Frustrating spins 1 on a triangulated polyhedron with 8 vertices

All 8 sites have spin s = 1. H = Σ J Sᵢ·Sⱼ over 18 bonds:
J = 1 on 1–2, 1–3, 2–4, 2–5, 3–4, 3–8, 5–6, 6–7, 6–8
J = x on 1–4, 2–3, 2–6, 3–6, 4–5, 4–7, 4–8, 5–7, 7–8
As x rises from 0, bound the first point x* at which the ground state's total spin changes.

Bounds are rounded outwards (lower ones down, upper ones up), and the intercepts and slopes of the states' lines are rounded up. Percentages come from the printed bounds.

Write H = A + xB. For x ≤ 0, Lieb–Mattis applies to the sublattices {1,4,5,7,8} and {2,3,6}, of spins 5×1 = 5 and 3×1 = 3, so S = 2. Let E be the lowest energy with S = 2, and F that of the other 8 sectors. Certified diagonalization (<0.1 s) gives, at x = 0:
S | multiplets | energy ≥ | slope ⟨B⟩ ≤
0 | 91 | −9.939 | 1.682
1 | 232 | −10.890 | 4.270
2 | 280 | −11.699 | 7.914
3 | 238 | −9.803 | 7.984
4 | 154 | −7.250 | 8.228
5 | 76 | −4.093 | 8.372
The 3 sectors left out have energy ≥ −0.320.

Split B into solvable pieces, with S(…) summing spins:
  0.5 S(2,3,6)² ≥ 0
  0.5 S₄·S(1,5) ≥ −0.5×1×(2 + 1) = −1.5; likewise S₄·S(1,8)
  0.25 S(4,5,7)² ≥ 0; likewise S(4,7,8)²
  0.5 S₇·S(5,8) ≥ −0.5×1×(2 + 1) = −1.5
Pairs in several pieces get their full J: 2×0.5 = 1 on 1–4, 4–5, 4–7, 5–7 (and pairs equivalent by symmetry). Subtract the squares' s(s+1) terms, 3×2 = 6. So B ≥ −2×1.5 − 1.5 − 6 = −10.5. By Weyl, F ≥ −10.89 − 10.5x while E's state at x = 0 gives E ≤ −11.698 + 7.914x, so x* ≥ 0.808/18.414 ≥ 0.0438.

E and F are concave, so they lie above their chords and below their states' lines ⟨A⟩ + x⟨B⟩. The spin holds while one of E's lines is under F's chords, and has changed once one of F's lines is under E's chords. A coarse scan first finds the spin changed at x = 0.5, so start there.
x = 0.5: E ≥ −8.918 with line −9.259 + 0.684x, and F ≥ −9.842 (S = 0) with line −9.018 − 1.646x.
  −11.698 + 7.914x minus F's chord is −0.808 at 0 and 2.101 at 0.5, so x* ≥ 0.5×0.808/2.909 ≥ 0.13.
  −9.018 − 1.646x minus E's chord is 2.681 at 0 and −0.923 at 0.5, so x* ≤ 0.5×2.681/3.604 ≤ 0.38.
x = 0.3: E ≥ −9.571 with line −11.253 + 5.608x, and F ≥ −9.919 (S = 1) with line −10.507 + 1.965x.
  −11.698 + 7.914x minus F's chord is −0.808 at 0 and 0.5952 at 0.3, so x* ≥ 0.3×0.808/1.4032 ≥ 0.172.
  −10.507 + 1.965x minus E's chord is 1.192 at 0 and −0.3465 at 0.3, so x* ≤ 0.3×1.192/1.5385 ≤ 0.233.
x = 0.2: E ≥ −10.202 with line −11.574 + 6.867x, and F ≥ −10.165 (S = 1) with line −10.745 + 2.907x.
  [0, 0.2] is safe: at worst, at 0.2, −10.200 < −10.165.
  −11.574 + 6.867x minus F's chord is −0.0356 at 0.2 and 0.4051 at 0.3, so x* ≥ 0.2 + 0.1×0.0356/0.4407 ≥ 0.2080.
  −10.745 + 2.907x minus E's chord is 0.0384 at 0.2 and −0.3019 at 0.3, so x* ≤ 0.2 + 0.1×0.0384/0.3403 ≤ 0.2113.
x = 0.213: E ≥ −10.113 with line −11.5498 + 6.7461x, and F ≥ −10.1272 (S = 1) with line −10.7229 + 2.7971x.
  −11.5498 + 6.7461x minus F's chord is −0.03558 at 0.2 and 0.0143193 at 0.213, so x* ≥ 0.2 + 0.013×0.03558/0.0498993 ≥ 0.2092.
  −10.7229 + 2.7971x minus E's chord is 0.03852 at 0.2 and −0.0141177 at 0.213, so x* ≤ 0.2 + 0.013×0.03852/0.0526377 ≤ 0.2096.

So 0.2092 ≤ x* ≤ 0.2096. The width is 0.19% of the lower end, and Weyl's bound reached 21% of that end. To first order in x, S = 1 would cross at (−10.89 + 11.699)/(7.914 − 4.27) ≈ 0.222. Classical spins start to cant near 0.162. Further diagonalization finds a ground state with S = 1 at x = 0.21; S = 0 at x = 0.5, 1 and 1.5; S = 1 at x = 2, 3, 5 and 10.